The 0–0 Franck–Condon factor for ⁹Be³²S → ⁹Be³²S⁺

In the photoionization of ⁹Be³²S, each electronic state has a vibrational Hamiltonian H = −B d²/dρ² + V on ρ = r/rₑ > 0, where r is the bond length and z = 1 − 1/ρ. In cm⁻¹, for the reduced mass 7.0305 u, without rotation or electron spin:

⁹Be³²S (¹Σ⁺): rₑ = 1.769 Å, B = 0.7662, V = 301200z² − 233000z³ − 426000z⁴ + 43000z⁵ + 5500000z⁶, fitted to CCSD(T)/def2-TZVPP energies from 1.51 to 2.14 Å.
⁹Be³²S⁺ (²Π): rₑ = 1.861 Å, B = 0.6923, V = 256300z² − 210000z³ − 397000z⁴ − 301000z⁵ + 4700000z⁶, fitted to CCSD(T)/def2-TZVPP energies from 1.59 to 2.29 Å.

Outside those ranges each V is only made to keep a single well. These rounded numbers define the problem. Use energy bounds to enclose q, the squared overlap in r of the two exact ground states. All claims are about this model, not about experiment.

Bounds, including any figure marked "at least", are rounded outwards (lower ones down, upper ones up), with Eckart's ε − L and α rounded up, and β − L down. Percentages, ratios and ⟨V⟩ (as ε less the kinetic energy) come from the printed numbers, but ε − L for several functions does not.

If a trial state has energy ε, and L ≤ E₀ and ε < β ≤ E₁, then Eckart's inequality limits its angle α from the ground state: sin²α ≤ (ε − L)/(β − L), in radians. A better L is Temple's, ε − σ²/(β − ε), where σ² is the energy variance. Kratzer's potential D(z − η)² supplies a first L, and β, through its levels D(1 − η)²(1 − g/n²), with g = D/B and n = v + ½ + √(g + ¼).

For ⁹Be³²S, V ≥ 237790(z − 0.00031)² − 0.11 (g = 310350) gives L = 426.0, and V ≥ 238000(z − 0.0009)² − 1 gives β = 1272.8. The state ρ^625.6 exp(−624ρ) has kinetic energy 0.7662·624²/1250.2 = 238.634 and ⟨V⟩ ≈ 240.051, so ε ≤ 478.685. Then sin²α ≤ 52.7/846.8, and α ≤ 0.253. Its energy variance is 164.0, so Temple's bound is L = 478.478, which gives sin²α ≤ 0.207/794.3 and α ≤ 0.0162. On a grid, uncertified, α = 0.0046.

For ⁹Be³²S⁺, V ≥ 187850(z − 0.00033)² − 0.08 (g = 271340) gives L = 359.9, and V ≥ 188000(z − 0.0009)² − 1 gives β = 1074.8. The state ρ^606.6 exp(−605ρ) has kinetic energy 0.6923·605²/1212.2 = 209.041 and ⟨V⟩ ≈ 210.531, so ε ≤ 419.572. Then sin²α ≤ 59.7/714.9, and α ≤ 0.294. Its energy variance is 150.2, so Temple's bound is L = 419.341, which gives sin²α ≤ 0.231/655.4 and α ≤ 0.0188. On a grid, uncertified, α = 0.0050.

In r the trial states decay as exp(−352.74166r) and exp(−325.09404r), and peak at 1.7735 and 1.8659 Å. With I(n, k) = Γ(n)/kⁿ their overlap is

I(1233.2, 677.8357)/√(I(1252.2, 705.48332)·I(1214.2, 650.18808)) ≈ 0.67186 ≈ cos 0.83408.

Angles between states obey the triangle inequality, so with Temple's bounds the exact states are 0.83408 ± 0.035 apart, and 0.416 ≤ q ≤ 0.487. The table's later rows mix in neighbouring powers of ρ, equally on both sides, and θ is the angle between the two trial states.

functions | L from | ε − L of ⁹Be³²S | α of ⁹Be³²S | ε − L of ⁹Be³²S⁺ | α of ⁹Be³²S⁺ | θ | q | width/0.451254 | time
1 | Kratzer | 52.7 | 0.253 | 59.7 | 0.294 | 0.8341 | [0.03, 0.92] | 197% | –
1 | Temple | 0.207 | 0.0162 | 0.231 | 0.0188 | 0.83408 | [0.416, 0.487] | 16% | 6 ms
3 | Temple | 0.207 | 0.0162 | 0.229 | 0.0187 | 0.83491 | [0.415, 0.486] | 16% | 8 ms
5 | Temple | 4.48×10⁻⁵ | 0.000238 | 8.07×10⁻⁵ | 0.000351 | 0.8342322 | [0.4506, 0.4519] | 0.29% | 10 ms
7 | Temple | 6.23×10⁻⁶ | 8.86×10⁻⁵ | 9.25×10⁻⁶ | 0.000119 | 0.8342296 | [0.45103, 0.45146] | 0.095% | 20 ms
9 | Temple | 4.93×10⁻⁹ | 2.50×10⁻⁶ | 1.68×10⁻⁸ | 5.07×10⁻⁶ | 0.834229339 | [0.451238, 0.451254] | 0.0035% | 30 ms

Three functions gain almost nothing over one. From 1 to 9 functions the sum of Temple's two gaps shrinks 2.0×10⁷-fold, but that of the angles, which go as their square roots, only 4600-fold. In the last row ⁹Be³²S⁺ contributes 67% of the total. Harmonic states exp(−a(r − rₑ)²/2), with a₁ = 200.355 and a₂ = 175.685 Å⁻² and centres 0.092 Å apart, would give q = [2√(a₁a₂)/(a₁ + a₂)]·exp(−0.092²a₁a₂/(a₁ + a₂)) ≈ 0.451837, too high by at least 0.00058. In the Franck–Condon approximation, at least 54.8% of the transitions leave ⁹Be³²S⁺ vibrationally excited. The nine functions put the zero-point energies in [478.62639, 478.62640] and [419.51050, 419.51051], so it changes by an amount in [−59.11590, −59.11588] cm⁻¹.

Gaps and ratios use the printed bounds unless stated. Intermediate decimals and uncertified values are each rounded from full precision.